Ising chain of six spins with a uniform cavity mode

With Pauli matrices X, Y, Z, and no cut-off on the quanta, whose energy is the unit,
H = h + a†a + gV(a + a†), g = 0.3,
h = 0.25(X₁ + X₂ + X₃ + X₄ + X₅ + X₆) + 0.25(Z₁Z₂ + Z₂Z₃ + Z₃Z₄ + Z₄Z₅ + Z₅Z₆),
V = Z₁ + Z₂ + Z₃ + Z₄ + Z₅ + Z₆.
Enclose the lowest energy E.

Bounds are rounded outwards (lower ones down, upper ones up). Gaps come from the printed numbers.

h has the lowest level −1.824. With |A|² = A†A, dropping |a + gV|² leaves h − 0.09V² ≥ −2.451, where
V² = 6 + 2(Z₁Z₂ + Z₁Z₃ + Z₁Z₄ + Z₁Z₅ + Z₁Z₆ + Z₂Z₃ + Z₂Z₄ + Z₂Z₅ + Z₂Z₆ + Z₃Z₄ + Z₃Z₅ + Z₃Z₆ + Z₄Z₅ + Z₄Z₆ + Z₅Z₆).
The bound ignores the commutators
C = [h, V] = −0.5i(Y₁ + Y₂ + Y₃ + Y₄ + Y₅ + Y₆),
D = [V, C] = −X₁ − X₂ − X₃ − X₄ − X₅ − X₆,
C†C = 1.5 + 0.5(Y₁Y₂ + Y₁Y₃ + Y₁Y₄ + Y₁Y₅ + Y₁Y₆ + Y₂Y₃ + Y₂Y₄ + Y₂Y₅ + Y₂Y₆ + Y₃Y₄ + Y₃Y₅ + Y₃Y₆ + Y₄Y₅ + Y₄Y₆ + Y₅Y₆).

Eigenstates have ⟨[H, Va]⟩ = ⟨(C − V)a − gV²⟩ = 0. Adding cg times this and its adjoint turns the square into |a + g(1 − c)V − gcC|², and leaves h − g²[(1 + c²)V² − c(1 − c)D + c²C†C]. Its lowest level, a lower bound on E for any c, is at least −2.444 at c = 0.02, −2.442 at 0.03, −2.439 at 0.05, −2.441 at 0.1 and −2.457 at 0.15 (near the best of eleven values tried, 20 ms in all). For c = 0.05 the operator is
h − 0.090225V² + 0.004275D − 0.000225C†C = −0.5416875 + 0.245725(X₁ + X₂ + X₃ + X₄ + X₅ + X₆) − 0.0001125(Y₁Y₂ + Y₁Y₃ + Y₁Y₄ + Y₁Y₅ + Y₁Y₆ + Y₂Y₃ + Y₂Y₄ + Y₂Y₅ + Y₂Y₆ + Y₃Y₄ + Y₃Y₅ + Y₃Y₆ + Y₄Y₅ + Y₄Y₆ + Y₅Y₆) + 0.06955(Z₁Z₂ + Z₂Z₃ + Z₃Z₄ + Z₄Z₅ + Z₅Z₆) − 0.18045(Z₁Z₃ + Z₁Z₄ + Z₁Z₅ + Z₁Z₆ + Z₂Z₄ + Z₂Z₅ + Z₂Z₆ + Z₃Z₅ + Z₃Z₆ + Z₄Z₆).

The adiabatic bound works with the coordinate q = (a + a†)/2 instead. The zero-point energy of an oscillator of frequency κ gives a†a ≥ (1 − κ²)q² − (1 − κ)/2, and what is left can be minimized at each q. The lowest level of h + 0.6qV is concave in q, so it lies above its chords, and its slope is at most 3.6 in size. At q = 0, ±0.4, …, ±2.4 it is at least −1.825, −2.011, −2.603, −3.598, −4.841, −6.186, −7.572. With κ = 0.1 the worst piece is 0.539 − 3.3625q + 0.99q² − 0.45, at q ≈ 1.698, so E ≥ −2.767. A finer and wider grid gives −2.761 at κ = 0.1, and a coherent state at q = 1.7 gives E ≤ −2.280.

Ritz gives −1.965 with 1 quantum, −2.042 with 2, −2.186 with 4, −2.3341 with 8 and −2.3429157 with 16. From below, E ≥ x if every 64×64 pivot Fₙ = h + n − x − (n + 1)g²VFₙ₊₁⁻¹V is positive, where a completed square shows Fₙ ≥ n/2 for large n. With that and Ritz at 24 quanta, E is in [−2.3429160, −2.3429159] (0.2 s). Relative to the shift from h's level (≈ 0.519) the gaps are 21% (square), 19% (commutator) and 81% (adiabatic).

uncertified means | h | V² | D | C†C
lowest level at c = 0 | −0.39 | 22.87 | 3.99 | 0.59
at c = 0.05 | −0.34 | 23.46 | 3.90 | 0.61
Ritz state, with ⟨a†a⟩ ≈ 2.3 | 0.09 | 27.36 | 2.96 | 1.49

As g varies, with the lower bounds on the left:
g | square | commutator (c) | adiabatic (κ) | E | coherent state
0.075 | −1.839 | −1.836 (0.25) | −1.845 (0.96) | [−1.832, −1.831] | −1.824
0.15 | −1.889 | −1.876 (0.25) | −1.915 (0.82) | [−1.859, −1.858] | −1.824
0.225 | −2.001 | −1.972 (0.2) | −2.050 (0.55) | [−1.922, −1.921] | −1.824
0.3 | −2.451 | −2.439 (0.05) | −2.761 (0.1) | [−2.343, −2.342] | −2.280
0.45 | −6.158 | −6.157 (0.01) | −6.627 (0.05) | [−6.138, −6.137] | −6.133
0.6 | −11.770 | −11.769 (0.01) | −12.259 (0) | [−11.760, −11.759] | −11.749